The order of the levels of the Hellmann pseudopotential

In the continuum in three dimensions, H = −½∇² + V(r) in atomic units, with V(r) = −1/r + 0.5e^(−0.5r)/r. A level's label starts with its number of radial nodes plus ℓ + 1. In what order do the lowest levels come, and how short a proof does each step have?

Bounds are rounded outwards (lower ones down, upper ones up), and each staircase's heights away from the curve that it bounds, sometimes with an extra margin. Gaps between levels come from the printed numbers.

At a fixed energy ε, w = √r times the radial function obeys w″ = Qw in the variable ln r, with Q = (ℓ + ½)² + 2r²(V − ε). By Sturm's theorem its zeros count the sector's levels below ε, and raising Q can only remove zeros. So a staircase above Q can prove that one level is below ε, and a staircase below Q that the next is above. The table lists consecutive levels from a validated integration, with the running number of states, not counting spin. It then gives the gap to the next level, between the middles of their intervals and relative to the lower one's binding energy, a separating ε, and the fewest steps found for the two staircases, with at most 60 each and round radii.

level | E between | states | gap | ε | steps
1s | −0.2713 and −0.2712 | 1 | 61% | −0.16 | 5 + 3
2p | −0.1061 and −0.1060 | 4 | 11% | −0.1 | 22 + 38
2s | −0.09391 and −0.09390 | 5 | 43% | −0.066 | 8 + 3
3d | −0.05386 and −0.05385 | 10 | 6.7% | −0.052 | 27 + 49
3p | −0.05026 and −0.05025 | 13 | 8.3% | – | none found
3s | −0.04609 and −0.04608 | 14 | 32% | −0.036 | 13 + 3
4f | −0.031133 and −0.031132 | 21 | 2.1% | – | none found
4d | −0.030488 and −0.030487 | 26 | 4.8% | – | none found
4p | −0.02903 and −0.02902 | 29 | – | – | –

Three of these pairs of staircases are written out below. On a step of height ±k², let a be k times its length in ln r. Then y = w′/w becomes k(y + k tanh a)/(k + y tanh a) for +k², and k(y − k tan a)/(k + y tan a) for −k². A finite first step starts w at y = k, and the last step adds a zero if it's entered with y < −k. A wall is an infinitely high step, which starts w at zero or ends the count. Each row gives the radius where a step ends, its height (proved in interval arithmetic), a, the new y and the zeros so far. The proof itself uses unrounded a and y.

For 1s < −0.16, Q = 0.25 − 2r + 0.32r² + r e^(−0.5r), and a staircase above Q must give at least one zero:
r | height | a | y | zeros
0.71 | 0.26 | – | 0.5099 | 0
1.6 | −0.51 | 0.5802 | 0.02846 | 0
4.9 | −1.41 | 1.329 | −4.363 | 0
9.4 | 9.82 | 2.042 | 3.852 | 1
∞ | wall | – | – | 1

For 2p > −0.16, Q = 2.25 − 2r + 0.32r² + r e^(−0.5r), and a staircase below Q must give no zeros:
r | height | a | y | zeros
1.55 | 0.632 | – | 0.7950 | 0
13 | −0.232 | 1.024 | 0.0008256 | 0
∞ | 30.349 | – | k ≈ 5.509 | 0

For 2s < −0.066, Q = 0.25 − 2r + 0.132r² + r e^(−0.5r), and a staircase above Q must give at least two zeros:
r | height | a | y | zeros
0.55 | 0.26 | – | 0.5099 | 0
1.1 | −0.39 | 0.4329 | 0.1607 | 0
1.8 | −1.15 | 0.5281 | −0.4276 | 0
5.1 | −2.19 | 1.541 | 5.755 | 1
10.5 | −6.11 | 1.785 | −1.764 | 1
14 | −1.86 | 0.3923 | −5.010 | 1
21 | 16.47 | 1.646 | 8.516 | 2
∞ | wall | – | – | 2

For 3d > −0.066, Q = 6.25 − 2r + 0.132r² + r e^(−0.5r), and a staircase below Q must give no zeros:
r | height | a | y | zeros
3.9 | 1.01 | – | 1.005 | 0
14 | −1.17 | 1.382 | −0.7950 | 0
∞ | 4.13 | – | k ≈ 2.032 | 0

For 3s < −0.036, Q = 0.25 − 2r + 0.072r² + r e^(−0.5r), and a staircase above Q must give at least three zeros:
r | height | a | y | zeros
0.32 | 0.3 | – | 0.5477 | 0
0.63 | −0.1 | 0.2142 | 0.3479 | 0
0.97 | −0.5 | 0.3052 | 0.1083 | 0
1.4 | −1 | 0.3669 | −0.2650 | 0
2 | −1.7 | 0.4650 | −1.024 | 0
4.7 | −2.7 | 1.404 | 3.995 | 1
6.3 | −7.1 | 0.7807 | 0.5452 | 1
7.9 | −9.2 | 0.6864 | −1.691 | 1
20 | −10.9 | 3.067 | −1.390 | 2
23.5 | −6.9 | 0.4236 | −3.381 | 2
28.5 | 1.8 | 0.2588 | −8.400 | 2
41 | 39.3 | 2.280 | 7.242 | 3
∞ | wall | – | – | 3

For 4f > −0.036, Q = 12.25 − 2r + 0.072r² + r e^(−0.5r), and a staircase below Q must give no zeros:
r | height | a | y | zeros
7.5 | 1.47 | – | 1.212 | 0
23 | −1.63 | 1.431 | −1.014 | 0
∞ | 4.33 | – | k ≈ 2.081 | 0